Bounds on the magnetization curve of the spin-1 Heisenberg antiferromagnet on a modulated body-centred cubic lattice, J = (1/3, 1/4, 1, 1/3)

Spins 1 sit on an infinite body-centred cubic lattice with a periodic pattern of couplings. Its 3D cell has four sites (A1, A2, B1, B2), and B1(−1,−1,0) is B1 shifted by (−1,−1,0) cells. Each cell's 16 bonds form four symmetry classes:
class 1, J₁ = 1/3: A1–B1(−1,−1,0), A1–B2(−1,0,1), A2–B1, A2–B2 (making chains)
class 2, J₂ = 1/4: A1–B1, A1–B2, A2–B1(−1,0,−1), A2–B2(−1,1,0) (making chains)
class 3, J₃ = 1: A1–B1(0,−1,0), A1–B2(0,0,1), A2–B1(−1,0,0), A2–B2(−1,0,0) (making chains)
class 4, J₄ = 1/3: A1–B1(−1,0,0), A1–B2(−1,0,0), A2–B1(0,0,−1), A2–B2(0,1,0) (making chains)
H = Σ J Sᵢ·Sⱼ − h Σ Sᶻᵢ counts each bond once, with ħ = 1. Bound the ground-state energy per site e at every h ≥ 0, and the field h* at which all spins become polarized.

Decimal bounds and ranges are rounded outwards (lower ends down, upper ends up). Gaps and the trial energy's size come from the rounded bounds.

Let c₁, c₂, c₃, c₄ be the mean of ⟨S·S⟩ over each class, and m that of ⟨Sᶻ⟩, which by site letter is m = (1/2)m(A) + (1/2)m(B). Then e = (1/3)c₁ + (1/4)c₂ + c₃ + (1/3)c₄ − hm. A piece with total spin T has Tᶻ ≤ T, so any rising line under its levels, plotted against T, is an operator inequality in Tᶻ. Averaged over the piece's symmetry copies, it holds for these means in any state. S₁, S₂, … are a piece's spins as listed, and a sum of spins shares its letter with its quantum number.

The bond A1–B1(−1,−1,0) has levels −2, −1, 1 at T = 0, 1, 2, so c₁ ≥ max[−2, m(A) + m(B) − 2, 2m(A) + 2m(B) − 3].
The bond A1–B1 likewise gives c₂ ≥ max[−2, m(A) + m(B) − 2, 2m(A) + 2m(B) − 3].
The bond A1–B1(0,−1,0) likewise gives c₃ ≥ max[−2, m(A) + m(B) − 2, 2m(A) + 2m(B) − 3].
The bond A1–B1(−1,0,0) likewise gives c₄ ≥ max[−2, m(A) + m(B) − 2, 2m(A) + 2m(B) − 3].
(a) On the eight-arm star {A1, B1, B2, B1(−1,0,0), B1(0,−1,0), B2(−1,0,0), B2(0,0,1), B1(−1,−1,0), B2(−1,0,1)}, K = S₂+…+S₉ and T = S₁+K give S₁·K = (1/2)T(T+1) − (1/2)K(K+1) − 1. Its lowest level for each T is −2, −3, −4, −5, −6, −7, −8, −9, −1, 8 at T = 0, 1, 2, 3, 4, 5, 6, 7, 8, 9, and Tᶻ averages to m(A) + 8m(B). So
  2c₁ + 2c₂ + 2c₃ + 2c₄ ≥ max[−9, 8m(A) + 64m(B) − 65, 9m(A) + 72m(B) − 73].
(b) On the square {A1, A2, B1(−1,0,0), B2(−1,0,0)} (opposite corners first), K = S₁+S₂, L = S₃+S₄ and T = K+L give K·L = (1/2)T(T+1) − (1/2)L(L+1) − (1/2)K(K+1). Its lowest level for each T is −6, −5, −3, 0, 4 at T = 0, 1, 2, 3, 4, and Tᶻ averages to 2m(A) + 2m(B). So
  2c₃ + 2c₄ ≥ max[−6, 2m(A) + 2m(B) − 6, 4m(A) + 4m(B) − 7, 6m(A) + 6m(B) − 9, 8m(A) + 8m(B) − 12].
(c) The square {A1, A1(1,0,0), B1(0,−1,0), B2(0,0,1)} (opposite corners first) has the levels of (b), and Tᶻ averages to 2m(A) + 2m(B). So
  2c₁ + 2c₃ ≥ max[−6, 2m(A) + 2m(B) − 6, 4m(A) + 4m(B) − 7, 6m(A) + 6m(B) − 9, 8m(A) + 8m(B) − 12].
(d) The square {A1, A2(1,0,0), B1, B2} (opposite corners first) has the levels of (b), and Tᶻ averages to 2m(A) + 2m(B). So
  2c₂ + 2c₃ ≥ max[−6, 2m(A) + 2m(B) − 6, 4m(A) + 4m(B) − 7, 6m(A) + 6m(B) − 9, 8m(A) + 8m(B) − 12].

Minimizing e under these, with c₁ ≤ 1, c₂ ≤ 1, c₃ ≤ 1, c₄ ≤ 1, |m(A)| ≤ 1 and |m(B)| ≤ 1, gives a broken line:
h | optimal c₁, c₂, c₃, c₄ | optimal m(A), m(B) | e ≥
0 to 3/2 | −1, −1/2, −2, −1 | −1, 1 | −67/24
3/2 to 23/6 | −1, −1, −3/2, −1 | −3/7, 13/14 | −29/12 − (1/4)h
23/6 to 35/6 | −1/2, −1/2, −1, −1/2 | 1/14, 13/14 | −35/24 − (1/2)h
35/6 to 23/3 | 0, 0, 0, 0 | 5/9, 17/18 | −(3/4)h
above 23/3 | 1, 1, 1, 1 | 1, 1 | 23/12 − h
As e is concave in h, and its slope is at least −1, only the corners need proof, each by a positive combination of the inequalities:
  h = 0: e = (7/12)c₃ + (1/4)(c₁ + c₂ + c₃ + c₄) + (1/12)(c₃ + c₄) + (1/12)(c₁ + c₃) ≥ −7/6 − 9/8 − 1/4 − 1/4 = −67/24
  h = 3/2: e = (7/12)(c₃ − m(A) − m(B)) + (1/4)(c₁ + c₂ + c₃ + c₄) + (1/12)(c₃ + c₄ − m(A) − m(B)) + (1/12)(c₁ + c₃ − m(A) − m(B)) ≥ −7/6 − 9/8 − 1/4 − 1/4 = −67/24
  h = 23/6: e = (1/12)(c₃ − m(A) − m(B)) + (1/3)(c₃ + c₄ − 2m(A) − 2m(B)) + (1/3)(c₁ + c₃ − 2m(A) − 2m(B)) + (1/4)(c₂ + c₃ − 2m(A) − 2m(B)) ≥ −1/6 − 7/6 − 7/6 − 7/8 = −27/8
  h = 35/6: e = (1/12)(c₃ − 2m(A) − 2m(B)) + (1/3)(c₃ + c₄ − 3m(A) − 3m(B)) + (1/3)(c₁ + c₃ − 3m(A) − 3m(B)) + (1/4)(c₂ + c₃ − 3m(A) − 3m(B)) ≥ −1/4 − 3/2 − 3/2 − 9/8 = −35/8
  h = 23/3: e = (1/3)(c₁ − 2m(A) − 2m(B)) + (1/4)(c₂ − 2m(A) − 2m(B)) + (c₃ − 2m(A) − 2m(B)) + (1/3)(c₄ − 2m(A) − 2m(B)) ≥ −1 − 3/4 − 3 − 1 = −23/4

Trial states give upper bounds. In the cone state the spins have azimuth 0° at A1, 0° at A2, 180° at B1, 180° at B2 in every cell, and one polar angle θ. So e ≤ −(23/12) sin²θ + (23/12) cos²θ − h cos θ, which is least at cos θ = (3/23)h, up to 1.
State 1 has A1 and A2 down and the rest up: c₁ = −1, c₂ = −1, c₃ = −1, c₄ = −1 and m = 0, so e ≤ −23/12.
State 2 has all spins up: c₁ = 1, c₂ = 1, c₃ = 1, c₄ = 1 and m = 1, so e ≤ 23/12 − h.

The pieces are added one at a time below. Gaps are relative to 1.916, the size of the trial energy at h = 0. The last column is what the inequalities allow once e is at most the trial energy, before that is rounded.
h | e ≥ from bonds | with (a) | with (b) | with (c) | with (d) | e ≤ | gap | m over its saturated value
0 | −3.834 | −2.917 | −2.875 | −2.792 | −2.792 | −1.916 (state 1) | 46% | ≤ 0.39
2 | −3.834 | −3.032 | −2.980 | −2.928 | −2.917 | −2.177 (cone) | 39% | ≤ 0.58
4 | −3.917 | −3.917 | −3.750 | −3.584 | −3.459 | −2.960 (cone) | 26% | 0.06 to 0.77
6 | −4.917 | −4.917 | −4.750 | −4.584 | −4.500 | −4.264 (cone) | 12% | 0.41 to 0.90

Above h = 23/3 the lower bound equals the polarized state's energy, so h* ≤ 23/3 < 7.667. The cone is lower than that state up to h = 23/3. So h* = 23/3 exactly.